The one-dimensional exponential model of H₄⁺

Three electrons on a continuous line repel by w(r) = exp(−r/2), in atomic units. Fixed nuclei of charges 1, 1, 1 and 1 at x = −3.75, −2.25, 1.75 and 3.75 attract each with v(x) = −exp(−|x + 3.75|/2) − exp(−|x + 2.25|/2) − exp(−|x − 1.75|/2) − exp(−|x − 3.75|/2). E is the lowest doublet, and E′ the second doublet. Nuclear repulsion is not included.

Bounds, including those on v, orbital energies and Onsager's cost, are rounded outwards (lower ones down, upper ones up). Gaps come from the printed numbers.

Cutting the line at ±12 with Neumann conditions can only lower E, and v ≥ −0.026 outside. With one, two or three electrons out there, their repulsion dropped and the rest bounded as below, the energy is at least −2.455 − 0.026 = −2.481, −1.321 − 2 × 0.026 = −1.373 or −3 × 0.026 = −0.078. So a lower bound for |x| < 12 holds on the whole line, up to −2.481.

At the nuclei, v(−3.75) = −1 − exp(−0.75) − exp(−2.75) − exp(−3.75) = −1.560, v(−2.25) = −exp(−0.75) − 1 − exp(−2) − exp(−3) = −1.657, v(1.75) = −exp(−2.75) − exp(−2) − 1 − exp(−1) = −1.567 and v(3.75) = −exp(−3.75) − exp(−3) − exp(−1) − 1 = −1.441. Inside the cuts, orbitals 1 to 5 have energies of at least −1.321, −1.230, −0.905, −0.721, −0.434. Dropping w gives E ≥ −2 × 1.321 − 1.230 = −3.872.

Onsager: w is positive definite, so the three electrons with countercharges 0.6, 0.7, 0.7 and 0.5 at −3.75, −2.25, 1.75 and 3.75 have energy ≥ 0, self-terms included. In place of their repulsion, v becomes −0.4 exp(−|x + 3.75|/2) − 0.3 exp(−|x + 2.25|/2) − 0.3 exp(−|x − 1.75|/2) − 0.5 exp(−|x − 3.75|/2), at a cost of ½(3 + 0.6² + 0.7² + 0.7² + 0.5²)w(0) + 0.42w(1.5) + 0.35w(2) + 0.49w(4) + 0.42w(5.5) + 0.35w(6) + 0.3w(7.5) ≤ 2.740. The new levels inside the cuts give E ≥ −2 × 0.448 − 0.389 − 2.740 = −4.025, worse than dropping w.

A preliminary trial state gives E ≤ −3.12. Bazley's inequality w ≥ P[P(w + c)⁻¹P]⁻¹P − c holds for any projection P and shift c > 0. If P keeps the orbital products with energy under the cutoff −3.12 + 3c, all others stay at or above −3.12, and a finite matrix gives the bound. Projected singly, the pairs in the orbitals (1,1,2), even or odd under exchange, would trade means for harmonic means:
pair | number | ⟨w⟩ | 1/⟨1/(w + 0.15)⟩ − 0.15
(1,1) even | 1 | 0.535 | 0.400
(1,2) odd | 1.5 | 0.188 − 0.076 ≈ 0.112 | 0.090
(1,2) even | 0.5 | 0.188 + 0.076 ≈ 0.264 | 0.148
First order is about −3.872 + 0.535 + 1.5 × 0.112 + 0.5 × 0.264 ≈ −3.037. The cutoff −2.67 keeps 27 doublets and gives −3.139. The best trial state's main configurations in the first eight orbitals have these uncertified weights.
orbitals | energy | in that matrix's lowest state | in the best trial state
(1,1,2) | −2 × 1.321 − 1.230 = −3.872 | 0.8526 | 0.8280
(1,1,3) | −2 × 1.321 − 0.905 = −3.547 | 0.0480 | 0.0465
(1,2,2) | −1.321 − 2 × 1.230 = −3.781 | 0.0194 | 0.0273
(1,1,4) | −2 × 1.321 − 0.721 = −3.363 | 0.0207 | 0.0215
(1,2,5) | −1.321 − 1.230 − 0.434 = −2.985 | 0.0111 | 0.0163
(1,2,4) | −1.321 − 1.230 − 0.721 = −3.272 | 0.0123 | 0.0134
(2,3,3) | −1.230 − 2 × 0.905 = −3.040 | 0.0097 | 0.0115
all others | – | 0.0262 | 0.0355

Rayleigh–Ritz with walls at ±12 gives upper bounds, and gaps are relative to w's effect, 0.744.
c | cutoff | Neumann states | lower | upper | gap | time
0.15 | −2.67 | 27 | −3.139 | −3.120 | 2.6% | 40 ms
0.3 | −2.22 | 68 | −3.1331 | −3.1264 | 0.90% | 40 ms
0.7 | −1.02 | 318 | −3.1299 | −3.1280 | 0.26% | 0.097 s
1.5 | 1.38 | 1527 | −3.12890 | −3.12842 | 0.065% | 1.7 s
At the fixed cutoff −1.02, c = 0.035 gives −3.1325, c = 0.35 gives −3.1306, c = 0.7 gives −3.1299 and c = 0.77 gives only the omitted states' −1.02 − 3 × 0.77 = −3.33. Altogether −3.12890 ≤ E ≤ −3.12842.

The same method encloses the other state.
state | bound without w (inside the cuts) | main orbitals and weight | lower | upper | minus E
second doublet | −3.781 | (1,2,2), 82% | −3.06731 | −3.06688 | [0.06111, 0.06202]

Moving the four nuclei gives:
spacings | nuclear repulsion | that plus E | E′ − E
0.5, 3, 1 | 2.0230 | [−1.8675, −1.8658] | [0.1431, 0.1466]
1, 3.5, 1.5 | 1.4899 | [−1.9868, −1.9854] | [0.0883, 0.0911]
1.5, 4, 2 | 1.112814 | [−2.01609, −2.01560] | [0.06111, 0.06202]
2, 4.5, 2.5 | 0.8399 | [−1.9985, −1.9972] | [0.04119, 0.04347]
3, 5.5, 3.5 | 0.4887 | [−1.91332, −1.91274] | [0.01425, 0.01534]
So along this path the total has a local minimum between (1, 3.5, 1.5) and (2, 4.5, 2.5).